Testing six moments of three qubits

X, Y, Z are Pauli matrices. Does any state have these means?
  (a) ⟨X₂⟩ = 0.3, ⟨X₁X₂⟩ = 0, ⟨Y₂Y₃⟩ = 0.2, ⟨X₁Y₂Y₃⟩ = −0.4, ⟨Y₁Y₂X₃⟩ = 0.8, ⟨Z₁Z₂X₃⟩ = −0.6
  (b) ⟨X₂⟩ = −0.3, ⟨X₁X₂⟩ = 0, ⟨Y₂Y₃⟩ = 0.7, ⟨X₁Y₂Y₃⟩ = −0.5, ⟨Y₁Y₂X₃⟩ = 0.1, ⟨Z₁Z₂X₃⟩ = −0.7
  (c) ⟨X₂⟩ = 0, ⟨X₁X₂⟩ = −0.7, ⟨Y₂Y₃⟩ = 0.4, ⟨X₁Y₂Y₃⟩ = 0.6, ⟨Y₁Y₂X₃⟩ = 0.1, ⟨Z₁Z₂X₃⟩ = 0.4
  (d) ⟨X₂⟩ = 0.1, ⟨X₁X₂⟩ = −0.1, ⟨Y₂Y₃⟩ = −0.8, ⟨X₁Y₂Y₃⟩ = −1, ⟨Y₁Y₂X₃⟩ = 0.3, ⟨Z₁Z₂X₃⟩ = 0.2

(a) For A = x₁·X₁Z₂ + x₂·iY₂ + x₃·iY₁X₃ + x₄·iY₃ + x₅·iX₂Y₃ with real x, every state has ⟨A†A⟩ = xᵀMx ≥ 0. Here Mᵢⱼ is the real part of ⟨Oᵢ†Oⱼ⟩, for the operators O in A:
  M₁₁ = 1; M₁₂ = ⟨X₁X₂⟩; M₁₃ = −⟨Z₁Z₂X₃⟩; M₁₄ = 0; M₁₅ = −⟨X₁Y₂Y₃⟩
  M₂₂ = 1; M₂₃ = ⟨Y₁Y₂X₃⟩; M₂₄ = ⟨Y₂Y₃⟩; M₂₅ = 0
  M₃₃ = 1; M₃₄ = 0; M₃₅ = 0
  M₄₄ = 1; M₄₅ = ⟨X₂⟩
  M₅₅ = 1
With the given numbers, M = [[1, 0, 0.6, 0, 0.4], [0, 1, 0.8, 0.2, 0], [0.6, 0.8, 1, 0, 0], [0, 0.2, 0, 1, 0.3], [0.4, 0, 0, 0.3, 1]]. No principal 2 × 2 minor is negative. Completing squares,
  10xᵀMx = (2/5)(5x₁ + 3x₃ + 2x₅)² + (2/5)(5x₂ + 4x₃ + x₄)² + (3/70)(−4x₃ + 5x₄ + 14x₅)² + (1/41790)(−52x₃ + 597x₄)² − (448/597)x₃².

The squared forms are independent, so a negative coefficient makes xᵀMx negative for some x, and no state has these means. For example, A = 2X₁Z₂ + 2iY₂ − 3iY₁X₃ − iX₂Y₃ demands 18 + 8⟨X₁X₂⟩ + 12⟨Z₁Z₂X₃⟩ + 4⟨X₁Y₂Y₃⟩ − 12⟨Y₁Y₂X₃⟩ ≥ 0, but 18 + 12·(−0.6) + 4·(−0.4) − 12·0.8 = −0.4.

(b) With the given numbers, M = [[1, 0, 0.7, 0, 0.5], [0, 1, 0.1, 0.7, 0], [0.7, 0.1, 1, 0, 0], [0, 0.7, 0, 1, −0.3], [0.5, 0, 0, −0.3, 1]]. Completing squares,
  10xᵀMx = (1/10)(10x₁ + 7x₃ + 5x₅)² + (1/10)(10x₂ + x₃ + 7x₄)² + (1/30)(−7x₃ − 6x₄ + 15x₅)² + (3/130)(−7x₃ + 13x₄)² + (436/195)x₃².

No square has a negative coefficient, which proves nothing by itself. But the means are those of |↑↑↑⟩ − |↑↑↓⟩ − |↑↓↓⟩ − 3|↓↑↑⟩ − 2|↓↑↓⟩ + 2|↓↓↓⟩ (with Z = 1 on ↑), of squared norm 20.

(c) With the given numbers, M = [[1, −0.7, −0.4, 0, −0.6], [−0.7, 1, 0.1, 0.4, 0], [−0.4, 0.1, 1, 0, 0], [0, 0.4, 0, 1, 0], [−0.6, 0, 0, 0, 1]]. Completing squares,
  10xᵀMx = (2/5)(2x₂ + 5x₄)² + (2/5)(−3x₁ + 5x₅)² + (1/10)(−4x₁ + x₂ + 10x₃)² + (3/40)(8x₁ − 11x₂)² − (31/40)x₂².

No state has these means: A = 3X₁Z₂ + 2iY₂ + iY₁X₃ − iY₃ + 2iX₂Y₃ demands 19 + 12⟨X₁X₂⟩ − 6⟨Z₁Z₂X₃⟩ − 12⟨X₁Y₂Y₃⟩ + 4⟨Y₁Y₂X₃⟩ − 4⟨Y₂Y₃⟩ − 4⟨X₂⟩ ≥ 0, but 19 + 12·(−0.7) − 6·0.4 − 12·0.6 + 4·0.1 − 4·0.4 = −0.2.

(d) With the given numbers, M = [[1, −0.1, −0.2, 0, 1], [−0.1, 1, 0.3, −0.8, 0], [−0.2, 0.3, 1, 0, 0], [0, −0.8, 0, 1, 0.1], [1, 0, 0, 0.1, 1]]. Completing squares,
  10xᵀMx = (1/10)(−2x₁ + 3x₂ + 10x₃)² + (1/10)(−8x₂ + 10x₄ + x₅)² + (1/60)(24x₁ − x₂ + 25x₅)² + (1/9660)(161x₂ + 73x₅)² − (172/161)x₅².

No state has these means: A = 2X₁Z₂ + iY₂ + iY₃ − 2iX₂Y₃ demands 10 + 4⟨X₁X₂⟩ + 8⟨X₁Y₂Y₃⟩ + 2⟨Y₂Y₃⟩ − 4⟨X₂⟩ ≥ 0, but 10 + 4·(−0.1) + 8·(−1) + 2·(−0.8) − 4·0.1 = −0.4.